One electron on the bare nuclei of C₃H₆O (SMILES CCC=O)

The 10 nuclei of C₃H₆O are fixed by this idealized Z-matrix, in bohr and degrees:
C1
C2 C1 2.85
C3 C2 2.85 C1 113
O4 C3 2.3 C2 125 C1 0
H5 C1 2.05 C2 111 C3 60
H6 C1 2.05 C2 111 C3 −60
H7 C1 2.05 C2 110 C3 180
H8 C2 2.05 C1 110 H5 180
H9 C2 2.05 C1 110 H5 −60
H10 C3 2.1 C2 115 C1 180
One nonrelativistic electron in ℝ³ has H = −½Δ − Σ Zᵢ/rᵢ in atomic units. We enclose the deepest levels of this ion, C₃H₆O³¹⁺.

Bounds are rounded outwards (lower ones down, upper ones up). Percentages come from the printed numbers.

Near a nucleus Z, the other 9 attract by Φ + U₁ + U₂ + …, where the multipole Uₗ has the angular mean square (Mₗrˡ)²/(2l+1), so M₁ is the field. Its 1s level should be near e = −Z²/2 − Φ. Distances are shown rounded, but all sums use them unrounded.
C1: Φ = 6/2.85 + 6/4.75 + 8/5.33 + 3×1/2.05 + 2×1/4.04 + 1/6.64 ≈ 6.976, so e ≈ −24.976. The fields, 0.74 from C2, 0.28 from O4, 0.27 from C3, 0.24 from H5 and 5 more, combine to M₁ = 1.05; M₂ = 0.216 and M₃ = 0.194.
C2: Φ = 2×6/2.85 + 8/4.58 + 2×1/4.06 + 1/4.04 + 2×1/2.05 + 1/4.19 ≈ 7.913, so e ≈ −25.913. The fields, 0.74 from C1, 0.74 from C3, 0.38 from O4, 0.24 from H8 and 5 more, combine to M₁ = 0.967; M₂ = 0.233 and M₃ = 0.233.
C3: Φ = 6/4.75 + 6/2.85 + 8/2.3 + 2×1/5.25 + 1/6.52 + 2×1/3.98 + 1/2.1 ≈ 8.359, so e ≈ −26.359. The fields, 1.5 from O4, 0.74 from C2, 0.27 from C1, 0.23 from H10 and 5 more, combine to M₁ = 1.22; M₂ = 0.695 and M₃ = 0.362.
O4: Φ = 6/5.33 + 6/4.58 + 6/2.3 + 2×1/5.29 + 1/7.36 + 2×1/5.84 + 1/3.81 ≈ 6.164, so e ≈ −38.164. The fields, 1.1 from C3, 0.29 from C2, 0.21 from C1, 0.069 from H10 and 5 more, combine to M₁ = 1.66; M₂ = 0.544 and M₃ = 0.217.

Cutting space into disjoint balls and their exterior, with Neumann conditions, lowers every level. For a nucleus alone in a ball of radius d, the slopes of hydrogen's regular s and p solutions at Zd give floors, in units of Z²: O (d = 1.1) has its first two levels above −0.501×64 and −0.151×64; C (d = 0.9) has its first two levels above −0.504×36 and −0.183×36; H (d = 0.6) has no level under −2.557. In O4's ball the others attract by at most Σ Z/(distance − 1.1) ≈ 6/4.23 + 6/3.48 + 6/1.2 + 2×1/4.19 + 1/6.26 + 2×1/4.74 + 1/2.71, which rounds up to 9.6. The exterior's potential is harmonic, so it is lowest on some ball's surface. For each ball, here are that attraction, the floors under its first two levels, and the floor under the potential on its surface.
ball | others | first | second | surface
C1 | 9.9 | −28.1 | −16.5 | −16.6
C2 | 11.4 | −29.6 | −18.0 | −18.1
C3 | 12.5 | −30.7 | −19.1 | −19.2
O4 | 9.6 | −41.7 | −19.3 | −16.9
H8 (the worst H) | 10.5 | −13.1 | – | −12.2
So at most 4 levels lie under ρ = −19.3, set by O4's second level, and the ground energy is at least −41.7, against −512 for the united atom.

With that count, Temple's lower bound lies about σ²/(−19.3 − e) under the energy of a trial function with variance σ². A plain 1s has σ² ≈ M₁²/Z² + 9M₂²/2Z⁴ + 45M₃²/Z⁶. The factor 1 + Σ Uₗ(1/(lZ²) + r/((l+1)Z)), over l ≤ L, cancels those multipoles and gains about 9M₁²/4Z⁴ + 15M₂²/2Z⁶ + 525M₃²/8Z⁸.
C1: σ² ≈ 1.05²/36 + 0.216²/288 + 0.194²/1037 ≈ 0.031, and with every remainder bounded it is at most 0.031, costing 0.031/5.68 = 0.0055. Polarizing gains 0.0019 + 7.5×10⁻⁶ + 1.5×10⁻⁶, and leaves σ² ≤ 0.00036, 9.3×10⁻⁵, 4.7×10⁻⁵ for L = 1, 2, 3.
C2: σ² ≈ 0.967²/36 + 0.233²/288 + 0.233²/1037 ≈ 0.026, and with every remainder bounded it is at most 0.027, costing 0.027/6.61 = 0.0041. Polarizing gains 0.0016 + 8.7×10⁻⁶ + 2.1×10⁻⁶, and leaves σ² ≤ 0.00032, 9.9×10⁻⁵, 3.3×10⁻⁵ for L = 1, 2, 3.
C3: σ² ≈ 1.22²/36 + 0.695²/288 + 0.362²/1037 ≈ 0.043, and with every remainder bounded it is at most 0.044, costing 0.044/7.06 = 0.0062. Polarizing gains 0.0026 + 7.8×10⁻⁵ + 5.1×10⁻⁶, and leaves σ² ≤ 0.0022, 0.00029, 0.00011 for L = 1, 2, 3.
O4: σ² ≈ 1.66²/64 + 0.544²/910 + 0.217²/5825 ≈ 0.043, and with every remainder bounded it is at most 0.044, costing 0.044/18.9 = 0.0023. Polarizing gains 0.0015 + 8.5×10⁻⁶ + 1.8×10⁻⁷, and leaves σ² ≤ 0.00046, 3.1×10⁻⁵, 2.0×10⁻⁵ for L = 1, 2, 3.

Lehmann's method treats the 4 functions together: if (H−λ)(H−ρ) is negative on the span of m of them, m levels lie between λ and ρ. Terms between sites are bounded by Cauchy–Schwarz. This and Ritz's upper bounds take 0.4 s of interval arithmetic. The table has each level's enclosure without polarization, its widths before rounding as L grows, and the best enclosure.
level | near | L=0 | widths at L=1, 2, 3 | best | width/Φ
1 | O4 | [−38.1665, −38.1641] | 2×10⁻⁵, 2×10⁻⁶, 9×10⁻⁷ | [−38.1656425, −38.1656415] | 2×10⁻⁵%
2 | C3 | [−26.3654, −26.3590] | 0.0003, 4×10⁻⁵, 2×10⁻⁵ | [−26.36179, −26.36176] | 0.0004%
3 | C2 | [−25.9169, −25.9128] | 5×10⁻⁵, 2×10⁻⁵, 5×10⁻⁶ | [−25.914480, −25.914473] | 9×10⁻⁵%
4 | C1 | [−24.9820, −24.9764] | 6×10⁻⁵, 2×10⁻⁵, 8×10⁻⁶ | [−24.978422, −24.978412] | 0.0001%

The C levels spread over at least 1.38, from C3 up to C1. To more digits C3's e is in [−26.3590903, −26.3590902], so level 2 lies between 0.00266 and 0.00270 below it. The balls' −41.7 was 9.3% too low.